A characteristic polynomial for the spin-1/2 XXZ model on a ring of seven sites

The bonds ⟨ij⟩ are 1–2, 1–7, 2–3, 3–4, 4–5, 5–6, 6–7. H = Σ J [Δ SᵢᶻSⱼᶻ − SᵢˣSⱼˣ − SᵢʸSⱼʸ], in the sector whose total Sᶻ is N below its maximum. Enclose the lowest eigenvalue E₀ for
  (a) N = 2; J = 4; Δ = 2
  (b) N = 2; J = 4; Δ = 3
  (c) N = 2; J = 4; Δ = 1
  (d) N = 2; J = 4; Δ = 0

Bounds are rounded outwards (lower ones down, upper ones up). Percentages come from the rounded numbers as printed.

(a) No off-diagonal element is positive, so by Perron–Frobenius some ground state is nonnegative and has every symmetry. Up to the site permutations (1 2 3 4 5 6 7) and (1 2)(3 7)(4 6), the amplitudes (with their weights) are ψ₁ on ↓↓↑↑↑↑↑ (7), ψ₂ on ↓↑↓↑↑↑↑ (7), ψ₃ on ↓↑↑↓↑↑↑ (7). The weight w counts the configurations that share an amplitude. H is symmetric for the squared norm Σ wψ², and ⟨H⟩ = Σ wψ(Hψ)/Σ wψ². On the amplitudes, H acts as
  (Hψ)₁ = 6ψ₁ − 4ψ₂
  (Hψ)₂ = −4ψ₁ − 2ψ₂ − 4ψ₃
  (Hψ)₃ = −4ψ₂ − 6ψ₃
The sums of the principal minors, size by size, are 6 − 2 − 6 = −2; −28 − 36 − 4 = −68; 72. So q(x) = det(x − H) = x³ + 2x² − 68x − 72.

Expand about a whole number just below the spectrum: q(−9 + u) = u³ − 25u² + 139u − 27. The roots u are real because H is Hermitian, and positive because the signs alternate. With cₖ the coefficient of uᵏ, Σ 1/u = −c₁/c₀ and Σ 1/u² = (c₁² − 2c₀c₂)/c₀², and each sum exceeds the term of the lowest root. Σ 1/u = 139/27 gives E₀ ≥ −8.8058 (Newton's step), and Σ 1/u² = (139² − 2·27·25)/27² gives E₀ ≥ −9 + 27/√17971 ≥ −8.7986. The quotient of the sums is a weighted mean of the roots, so E₀ ≤ −9 + 139·27/17971 ≤ −8.7911. The trial state ψ = (1, 4, 6) has Hψ = (−10, −36, −52) and ⟨H⟩ = (−70 − 1008 − 2184)/(7 + 112 + 252) = −466/53 ≤ −8.7924.

Hence −8.7986 ≤ E₀ ≤ −8.7924, a gap of 0.091% of the trial energy's depth below the best unsymmetrized configuration (at −2). Numerically (uncertified) E₀ ≈ −8.79851, so the upper bound has 99% of the slack.

(b) Now
  (Hψ)₁ = 9ψ₁ − 4ψ₂
  (Hψ)₂ = −4ψ₁ − 3ψ₂ − 4ψ₃
  (Hψ)₃ = −4ψ₂ − 7ψ₃
The minors add to 9 − 3 − 7 = −1; −43 − 63 + 5 = −101; 157. So q(x) = x³ + x² − 101x − 157.

Now q(−10 + u) = u³ − 29u² + 179u − 47. Σ 1/u = 179/47 gives E₀ ≥ −9.7375, and Σ 1/u² = (179² − 2·47·29)/47² gives E₀ ≥ −10 + 47/√29315 ≥ −9.7255. Their quotient gives E₀ ≤ −10 + 179·47/29315 ≤ −9.7130. The trial state ψ = (1, 4, 6) has Hψ = (−7, −40, −58) and ⟨H⟩ = (−49 − 1120 − 2436)/(7 + 112 + 252) = −515/53 ≤ −9.7169.

Hence −9.7255 ≤ E₀ ≤ −9.7169, a gap of 0.13% of the trial energy's depth below the best unsymmetrized configuration (at −3). Numerically E₀ ≈ −9.72532, so the upper bound has 98% of the slack.

(c) Now
  (Hψ)₁ = 3ψ₁ − 4ψ₂
  (Hψ)₂ = −4ψ₁ − ψ₂ − 4ψ₃
  (Hψ)₃ = −4ψ₂ − 5ψ₃
The minors add to 3 − 1 − 5 = −3; −19 − 15 − 11 = −45; 47. So q(x) = x³ + 3x² − 45x − 47 = (x + 1)(x² + 2x − 47). The lowest root is E₀ = −1 − 4√3 ≈ −7.9282.

(d) Now
  (Hψ)₁ = −4ψ₂
  (Hψ)₂ = −4ψ₁ − 4ψ₃
  (Hψ)₃ = −4ψ₂ − 4ψ₃
The minors add to −4; −16 − 16 = −32; 64. So q(x) = x³ + 4x² − 32x − 64.

Now q(−8 + u) = u³ − 20u² + 96u − 64. The roots u are real because H is Hermitian, and positive because the signs alternate. With cₖ the coefficient of uᵏ, Σ 1/u = −c₁/c₀ and Σ 1/u² = (c₁² − 2c₀c₂)/c₀², and each sum exceeds the term of the lowest root. Σ 1/u = 3/2 gives E₀ ≥ −7.3334, and Σ 1/u² = (96² − 2·64·20)/64² gives E₀ ≥ −8 + 64/√6656 ≥ −7.2156. Their quotient gives E₀ ≤ −8 + 96·64/6656 ≤ −7.0769. The trial state ψ = (2, 4, 5) has Hψ = (−16, −28, −36) and ⟨H⟩ = (−224 − 784 − 1260)/(28 + 112 + 175) = −36/5 = −7.2.

Hence −7.2156 ≤ E₀ ≤ −7.2, a gap of 0.22% of the trial energy's depth below the best unsymmetrized configuration (at 0). Numerically E₀ ≈ −7.2078, so the lower bound has 50% of the slack.